A particle in a floor plan of twelve rectangles

· A · · ·
B C D E F
G H I J ·
· K L · ·

The columns are 3, 2, 4, 4 and 1 wide, and the rows, from the top, 2, 4, 3 and 2 high. Bound the lowest eigenvalue λ of the continuum −∇² in the lettered region, with ψ = 0 on its walls. Then bound the probabilities of some well-occupied rectangles.

Bounds, including those on probabilities, are rounded outwards (lower ones down, upper ones up). Gaps and the probabilities' ranges come from the printed bounds.

Enlarging the region lowers λ, so the enclosing 14×11 box gives λ ≥ π²(1/196 + 1/121) ≥ 0.1319. Rounding it into a disc of the same area 111 also lowers it (Faber–Krahn), so λ ≥ 2.4048²π/111 ≥ 0.1636. Along a wall-to-wall chord of length ℓ, the kinetic energy is at least π²/ℓ² per unit probability. Summed over the axis-parallel chords through a point, 1/ℓ² is 1/196 + 1/121 = 317/23716 in C; 1/169 + 1/121 = 290/20449 in H; 1/196 + 1/81 = 277/15876 in D; 1/169 + 1/81 = 250/13689 in I; 1/196 + 1/49 = 5/196 in B and E; 1/169 + 1/49 = 218/8281 in G and J; and no less in A, F, K and L. So λ ≥ 317π²/23716 ≥ 0.1319.

The inscribed 13×7 rectangle BCDEGHIJ gives λ ≤ 218π²/8281 ≤ 0.2599. A better trial state mixes the normalized ground states of two rectangles, each extended by zero: u₁ on BCDEGHIJ (13×7, level 0.2599) and u₂ on CDHIKL (6×9, level 0.3961). Where they overlap, (∫uᵢuⱼ, ∫∇uᵢ·∇uⱼ) is (0.746, 0.135) for u₁u₂. These are rounded to the safe side, and ψ = 10u₁ + 3u₂ has ∫ψ² ≥ 153.76 and ∫|∇ψ|² ≤ 37.6549, so λ ≤ 0.2449.

Hersch's method gives each shared edge its own number p, and adds p∫ψ² over that edge to the energy on one side and −p∫ψ² on the other, which changes nothing in total. Each rectangle then separates into intervals with these Robin coefficients at their ends (∞ at walls), and λ is at least the lowest rectangle's level. The table gives each interval's two coefficients and its ground state, with rounded constants and coordinates measured within the rectangle, and adds up the exact levels, each rounded down.

rectangle | x ends: ground state | y ends: ground state | level ≥
A | (∞, ∞): sin(πx/2) | (−1.51, ∞): sinh(1.50(2−y)) | 2.467 − 2.258 = 0.209
B | (∞, −0.29): sin(0.205x) | (0.02, ∞): sin(0.405(4−y)) | 0.042 + 0.164 = 0.206
C | (0.29, −0.05): cos(0.301x − 0.77) | (−0.01, 1.51): sin(0.331(4−y) + 0.22) | 0.090 + 0.109 = 0.199
D | (0.05, 0.16): cos(0.216x − 0.23) | (0, ∞): cos(πy/8) | 0.046 + 0.154 = 0.200
E | (−0.16, 1.13): sin(0.163(4−x) + 0.14) | (0.05, ∞): sin(0.422(4−y)) | 0.026 + 0.178 = 0.204
F | (−1.13, ∞): sinh(0.633(1−x)) | (∞, ∞): sin(πy/4) | −0.401 + 0.616 = 0.215
G | (∞, −0.39): sinh(0.242x) | (∞, −0.02): sin(0.511y) | −0.059 + 0.260 = 0.201
H | (0.39, −0.12): cos(0.273x − 0.96) | (0.61, 0.01): sin(0.357y + 0.53) | 0.074 + 0.127 = 0.201
I | (0.12, 0.3): cos(0.295x − 0.39) | (0.53, 0): cos(0.335(3−y)) | 0.087 + 0.112 = 0.199
J | (−0.3, ∞): sinh(0.198(4−x)) | (∞, −0.05): sin(0.490y) | −0.040 + 0.239 = 0.199
K | (∞, −0.22): sin(0.613x) | (∞, −0.61): sinh(0.415y) | 0.375 − 0.173 = 0.202
L | (0.22, ∞): sin(0.497(4−x)) | (∞, −0.53): sinh(0.213y) | 0.246 − 0.046 = 0.200

Hence λ ≥ 0.199, set by C, I and J. Subdividing tightens this. Each row below uses the optimal p on its grid for the lower bound, and Rayleigh–Ritz with piecewise biquadratic functions for the upper one. Graded parts grow as 1:3:5:… from both ends.

parts per side | numbers p | functions | lower | upper | gap/upper | time
1 | 15 | 31 | 0.201 | 0.215 | 6.5% | 8 ms
2 equal | 78 | 157 | 0.2051 | 0.2123 | 3.4% | 20 ms
4 equal | 348 | 697 | 0.2081 | 0.2116 | 1.7% | 40 ms
8 equal | 1464 | 2929 | 0.2097 | 0.2114 | 0.80% | 0.2 s
8 graded | 1464 | 2929 | 0.21042 | 0.21119 | 0.36% | 0.1 s
16 graded | 6000 | 12001 | 0.21093 | 0.21116 | 0.11% | 0.6 s

The certificate's 0.199 closes 74% of the gap between Faber–Krahn's 0.1636 and the upper bound 0.21116.

Add a potential ±v where the ground state has probability P. As a trial state it gives λ(±v) ≤ λ ± vP, so with λ ≤ 0.21116, Hersch's lower bounds on λ(+v) and λ(−v) confine P.

place | v | λ(+v) ≥ | λ(−v) ≥ | proved range of P | best trial state
I | 0.05 | 0.22438 | 0.19582 | 26.4% to 30.7% | 28.5%
D | 0.05 | 0.22422 | 0.19598 | 26.1% to 30.4% | 28.3%
C | 0.05 | 0.21609 | 0.20476 | 9.8% to 12.8% | 11.3%
H | 0.05 | 0.21567 | 0.20536 | 9.0% to 11.6% | 10.3%